CH⁶⁺ at a bond length of 1, lowest π state: a lower bound from the local energy, built term by term

An electron moves around two fixed nuclei on the z axis: A, of charge 6, at z = −0.5, and B, of charge 1, at z = 0.5. Its distances are a from A and b from B. E is the lowest level with angular momentum 1 about the z axis. In atomic units, without the constant Coulomb energy between A and B,
  H = −∇²/2 + V, with V = −6/a − 1/b.
A large variational calculation gives E ≈ −5.36547 (computed), and the continuum for this symmetry starts at 0. The task is to prove a lower bound without a basis set.

Use the prolate spheroidal coordinates λ = a + b and μ = a − b, and let p = λ² − μ², so that λ ≥ 1, −1 ≤ μ ≤ 1 and V = 10μ/p − 14λ/p. The lowest state is unique and has no nodes beyond those that its symmetry forces, so it is χ times a function of λ and μ, where χ = x + iy. As ∇²χ = 0, ∇²(χf) = χΔf, where Δf = ∇²f + 2∇χ·∇f/χ. Then
  |∇λ|² = 4(λ² − 1)/p, |∇μ|² = 4(1 − μ²)/p, ∇λ·∇μ = 0, Δλ = 16λ/p, Δμ = −16μ/p.

The local energy of φ = χ exp(−S) is
  W = Hφ/φ = V + ΔS/2 − |∇S|²/2.
For any state ψ of this form, integration by parts gives ⟨ψ|H − W|ψ⟩ = ∫|∇ψ − ψ∇φ/φ|²/2 ≥ 0, so E ≥ inf W (Barta's inequality). Here S must be finite inside the region. It may have cusps, but no kink across a surface, which would add a delta function to W. W is concave in the coefficients of S, so optimizing them is a convex problem with one constraint for each configuration, and only a few constraints are active. Adding a multiple of f to S changes W at the rate Δf/2 − ∇S·∇f. It can raise the best bound by at most its coefficient times the sum of these rates, weighted by the active constraints' Lagrange multipliers. Limits are for ε → 0⁺. Where W diverges, the constraint is that its leading coefficient is not negative, and the rates are those of that coefficient. The rates use the printed coefficients. Multipliers and optimized values are only computed. The multipliers add up to 1, apart from those where W diverges, and negligible ones are left out. “Proved” means that W ≥ the bound, with its denominators cleared, was verified rigorously for all configurations by Bernstein subdivision. Proved bounds are rounded down, and the gaps and their percentages come from the bounds and E as printed.

Start with S = αλ + βμ, for which
  W = −2α²(λ² − 1)/p − 2β²(1 − μ²)/p + 2(4α − 7)λ/p + 2(5 − 4β)μ/p.
With β = 1.25 and α = 1.75, E ≥ −6.13 is proved, which leaves a gap of 0.76 to the computed E.
At the optimum, the active constraints are:
  (1) λ = 3, μ = 1 (on the axis, 1.0 from B): W = −2α² + 3α − β − 4, multiplier 1
  (2) λ = 1, μ = ε − 1 (at A): εW → 4α + 4β − 12, multiplier 0.62
  (3) λ = 1 + ε, μ = 1 (at B): εW → 4α − 4β − 2, multiplier 0.37
Constraint (1) lies on μ = 1, where
  W = −2α² + 2(5 − 4β)/(λ² − 1) + 2(4α − 7)λ/(λ² − 1).

Each new term comes from a scan of simple ones, with constants sized from the variational wave function. Every candidate in turn is added, with all the coefficients roughly optimized, and one is picked by how much of the gap it closes, with a penalty for a long Δf. The other candidates shown are sampled afterwards, favouring those that gain, but leaving out any that beat it or nearly tie. Pairs of the candidates shown are tried too, though some may be skipped. A pair is kept only if it looks clearly better than those tried that include the term picked and have no tiny coefficient. The search also tries dropping a term that it added earlier, or changing any constant in it. These tries are reported only when they are adopted.

Round 1. About 25 candidates are tried for a term γf, including these:
  f = μ⁶, Δf = 24(5μ⁴ − 9μ⁶)/p.
  f = ln(2 + λ²), Δf = (8(5λ² − 1)/(2 + λ²) + 16(λ² − λ⁴)/(2 + λ²)²)/p.
  f = μ², Δf = 8(1 − 5μ²)/p.
  f = μ²/(1 + μ²), Δf = (8(1 − 5μ²)/(1 + μ²) + 8(9μ⁴ − 5μ²)/(1 + μ²)² + 32(μ⁴ − μ⁶)/(1 + μ²)³)/p.
  f = λ², Δf = 8(5λ² − 1)/p. It makes ε²W → −8γ² at λ = 1/ε + 1, μ = 0, so γ = 0.
  f = λμ, Δf = 0.
  f = λμ², Δf = 8(λ − 3λμ²)/p.
With all the coefficients optimized again:
  f | rates at (1), (2), (3) | weighted sum | best γ | bound
  μ⁶ | −6, −24, −24 | −30 | −0.056 | −5.63
  ln(2 + λ²) | −2.41, 2.67, 2.67 | 0.23 | no gain (meaning under about 1% of what is left to gain)
  μ² | −2, −8, −8 | −9.9 | −0.10 | −5.45
  μ²/(1 + μ²) | −0.5, −2, −2 | −2.5 | −0.28 | −5.58
  λμ | −7, 0, 0 | −7 | no gain
  λμ² | −10, −4, −4 | −14 | −0.11 | −5.61
Keep μ², so that S = αλ + βμ + γμ².
With γ = −0.1, β = 1.27 and α = 1.6, E ≥ −5.447 is proved, which leaves a gap of 0.082.
At the optimum, the active constraints are:
  (1) λ = 1.81, μ = −0.57 (0.62 from A): multiplier 0.92
  (2) λ = 1.8, μ = 1 (on the axis, 0.40 from B): W = −2α² + 45α/7 − 25β/7 − 50γ/7 − 95/14, multiplier 0.08

Round 2. About 25 candidates are tried for a term δf, including these:
  f = 1/λ², Δf = −8(3/λ⁴ + 1/λ²)/p.
  f = ln(10 + λ²), Δf = (8(5λ² − 1)/(10 + λ²) + 16(λ² − λ⁴)/(10 + λ²)²)/p.
  f = ln(1.2 − μ²), Δf = (8(5μ² − 1)/(1.2 − μ²) + 16(μ⁴ − μ²)/(1.2 − μ²)²)/p.
  f = λ². It makes ε²W → −8δ² at λ = 1/ε + 1, μ = 0, so δ = 0.
  f = λμ.
  f = λμ².
  f = μ⁶.
With all the coefficients optimized again:
  f | rates at (1), (2) | weighted sum | best δ | bound
  1/λ² | 0.87, 1.1 | 0.89 | 0.015 | −5.433
  ln(10 + λ²) | 0.11, 0.16 | 0.11 | 0.23 | −5.418
  ln(1.2 − μ²) | −1.5, 36 | 1.5 | 0.0066 | −5.441
  λμ | 0.52, −6.4 | −0.034 | no gain
  λμ² | 1.07, −12.8 | −0.040 | no gain
  μ⁶ | 1.3, −21 | −0.48 | −0.0083 | −5.443
Keep ln(10 + λ²), so that S = αλ + βμ + γμ² + δ ln(10 + λ²).
With δ = 0.23, γ = −0.1, β = 1.27 and α = 1.533, E ≥ −5.421 is proved, which leaves a gap of 0.056.
At the optimum, the active constraints are:
  (1) λ = 2.19, μ = −0.57 (0.81 from A): multiplier 0.63
  (2) λ = 1.27, μ = −0.57 (0.35 from A): multiplier 0.24
  (3) λ = 2.2, μ = 1 (on the axis, 0.60 from B): multiplier 0.13

Round 3. About 25 candidates are tried for a term ηf, including these:
  f = μ⁶.
  f = μ/(0.5 + λ), Δf = (−16μ/(0.5 + λ) − 16λμ/(0.5 + λ)² + 8μ(λ² − 1)/(0.5 + λ)³)/p.
  f = μ²/(1 + μ²).
  f = 1/λ².
  f = ln(5 + λ²), Δf = (8(5λ² − 1)/(5 + λ²) + 16(λ² − λ⁴)/(5 + λ²)²)/p.
With all the coefficients optimized again:
  f | rates at (1), (2), (3) | weighted sum | best η | bound
  μ⁶ | 0.890, 3.09, −12.5 | −0.32 | −0.0081 | −5.416
  μ/(0.5 + λ) | −0.151, 1.05, −0.319 | 0.12 | no gain
  μ²/(1 + μ²) | −0.11, −0.39, −1.0 | −0.29 | −0.070 | −5.397
  1/λ² | 0.732, −2.56, 0.854 | −0.042 | no gain
  ln(5 + λ²) | −0.67, 2.0, −0.81 | −0.047 | −0.061 | −5.417
Keep μ²/(1 + μ²), so that S = αλ + βμ + γμ² + δ ln(10 + λ²) + ημ²/(1 + μ²).
With η = −0.07, δ = 0.24, γ = −0.075, β = 1.251 and α = 1.525, E ≥ −5.399 is proved, which leaves a gap of 0.034.

So far, S = 1.525λ + 1.251μ − 0.075μ² + 0.24 ln(10 + λ²) − 0.07μ²/(1 + μ²)
gives E ≥ −5.399. The gap is 4.4% of the first one, and 0.62% of the binding energy. Optimized, all the terms give −5.397, and leaving out one that was added earlier would give:
  without μ²: −5.559
  without ln(10 + λ²): −5.425

The search went further. Those steps are left out, as each gained little or was not proved, but they did lead to a better bound. The best one proved is E ≥ −5.392, which leaves a gap of 0.027, and comes from
  S = 1.523λ + 1.276μ − 0.061μ² + 0.24 ln(10 + λ²) − 0.06μ²/(1 + μ²) + 0.007 ln(1.2 − μ²) − 0.002μ²/(0.1 + μ²).